He⁺ in a hard sphere with a trigonal field and a magnetic field

In atomic units and without spin, H = ½(p + A)² − 2/r + 0.3(x³ − 3xy²), with A = 2(−y, x, 0), in the continuum ball r < 2, with ψ = 0 at its wall. Enclose E, the lowest level with L_z ≡ 2 mod 3 and odd parity in z. Levels are counted within that sector.

Bounds are rounded outwards (lower ones and floors down, upper ones up). Gaps come from the printed numbers.

Split off U = 0.3(x³ − 3xy²) + 2(x² + y²), which is at least −2.4 in the ball. The rest, including 2L_z, separates, and local energies bound its first levels:
level | orbital (m) | at least | with U = −2.4
1 | 3d (−1) | 0.485 | −1.915
2 | 6h (−4) | 1.547 | −0.853
3 | 5g (−1) | 4.919 | 2.519
4 | 9l (−7) | 5.155 | 2.755
5 | 4d (−1) | 6.273 | 3.873
6 | 8k (−4) | 7.665 | 5.265

Try f = r²(2 − r)Y(2, −1), where Y(ℓ, m) are normalized spherical harmonics with Condon–Shortley signs.
  (x³ − 3xy²)Y(2, −1) = r³[(2√7/21)Y(3, 2) − (2√77/231)Y(5, 2) + (4√231/231)Y(5, −4)], and ⟨r³⟩ = 168/55.
  (x² + y²)Y(2, −1) = r²[(4/7)Y(2, −1) − (2√6/21)Y(4, −1)], and ⟨r²⟩ = 112/55.
With ⟨½p²⟩ = 9/2 and ⟨1/r⟩ = 3/4, E ≤ 4.5 − 1.5 − 2 + 128/55 ≤ 3.328, and the variance is 14.68. Temple's bound E ≥ ⟨H⟩ − variance/(ρ − ⟨H⟩) needs a floor ρ under level 2 but above ⟨H⟩, and −0.853 is too low.

To raise it, replace U by sU − 2.4(1 − s), so that every level rises with s. A floor ρ for one level then stays valid at larger s. There, each negative root of (H − ρ)v = μ(H − ρ)²v in a basis gives a floor ρ + 1/μ for one of the levels below (Lehmann). With 225 polynomials, and each s chosen beforehand from their Ritz values:
s | floor used | new floors, from level 1 | seconds, given the matrices
0.3 | 5.265 for level 6 | −0.654, 0.862, 3.850, 4.717, 5.119 | 0.01
0.35 | 5.119 for level 5 | −0.448, 1.145, 4.066, 5.042 | 0.01
0.55 | 5.042 for level 4 | 0.364, 2.263, 4.908 | 0.01
1 | 4.908 for level 3 | 2.133, 4.717 | 0.01
With ρ = 4.717 as the floor for level 2, the single function f gives about 3.3273 − 14.68/1.390, so E ≥ −8. Four orthogonal functions, each normalized, do better:
function | row of H | row of H² | coefficient
r²(2 − r)Y(2, −1) | 3.327, 2.832, −1.011, 0 | 25.749, 64.850, −14.805, −8.973 | 15
r²(2 − r)(r − 7/5)Y(2, −1) | 2.832, 10.277, −0.627, −0.776 | 64.850, 234.012, −20.823, −34.400 | −4
r⁴(2 − r)Y(4, −1) | −1.011, −0.627, 9.062, 5.245 | −14.805, −20.823, 147.819, 296.497 | 3
r⁴(2 − r)(r − 11/7)Y(4, −1) | 0, −0.776, 5.245, 21.139 | −8.973, −34.400, 296.497, 1012.346 | −1
That mixture has ⟨H⟩ ≈ 562.244/251 ≈ 2.240, ⟨H²⟩ ≈ 1480.744/251 ≈ 5.899 and variance 0.881, so 1.88 ≤ E ≤ 2.24.

Lehmann's lower bound is Temple's for the best mixture. Here it and Ritz's upper bound use polynomials in r, x, y and z that vanish at the wall, and Δ ≈ 2.58 is the distance to level 2.
degree | functions | Lehmann from 4.717 | Ritz | gap/Δ | seconds, given the matrices
3 | 1 | −8 | 4 | 4.7 | 0.003
4 | 3 | 1.69 | 2.32 | 0.24 | 0.002
5 | 6 | 2.02 | 2.19 | 0.066 | 0.003
6 | 11 | 2.101 | 2.144 | 0.017 | 0.003
7 | 18 | 2.1273 | 2.1352 | 0.0031 | 0.003
9 | 39 | 2.13303 | 2.13322 | 7.4e-5 | 0.004
11 | 72 | 2.1331461 | 2.1331500 | 1.5e-6 | 0.006
13 | 120 | 2.13314878 | 2.13314904 | 1.0e-7 | 0.009
The first floor, −0.853, is below E itself.

The best function has ⟨x³ − 3xy²⟩ ≈ −0.0769 (f has 0) and ⟨x² + y²⟩ ≈ 0.738 (f has 1.16), and its largest weights are 0.9721 on Y(2, −1), 0.0240 on Y(4, −1), 0.0034 on Y(5, −4), 2.6e-4 on Y(3, 2) and 2.3e-4 on Y(6, −1) (uncertified).

Scaling the applied fields:
factor | steps in s | level 2's floor before | after | lower | upper
0.1 | 0 | 4.732 | 4.732 | 2.30409 | 2.30410
0.3 | 2 | 5.052 | 5.992 | 2.05187 | 2.05189
0.7 | 3 | 2.267 | 5.371 | 1.94520 | 1.94521
1 | 4 | −0.853 | 4.717 | 2.13314 | 2.13315
At factor 1.3 no bound was found.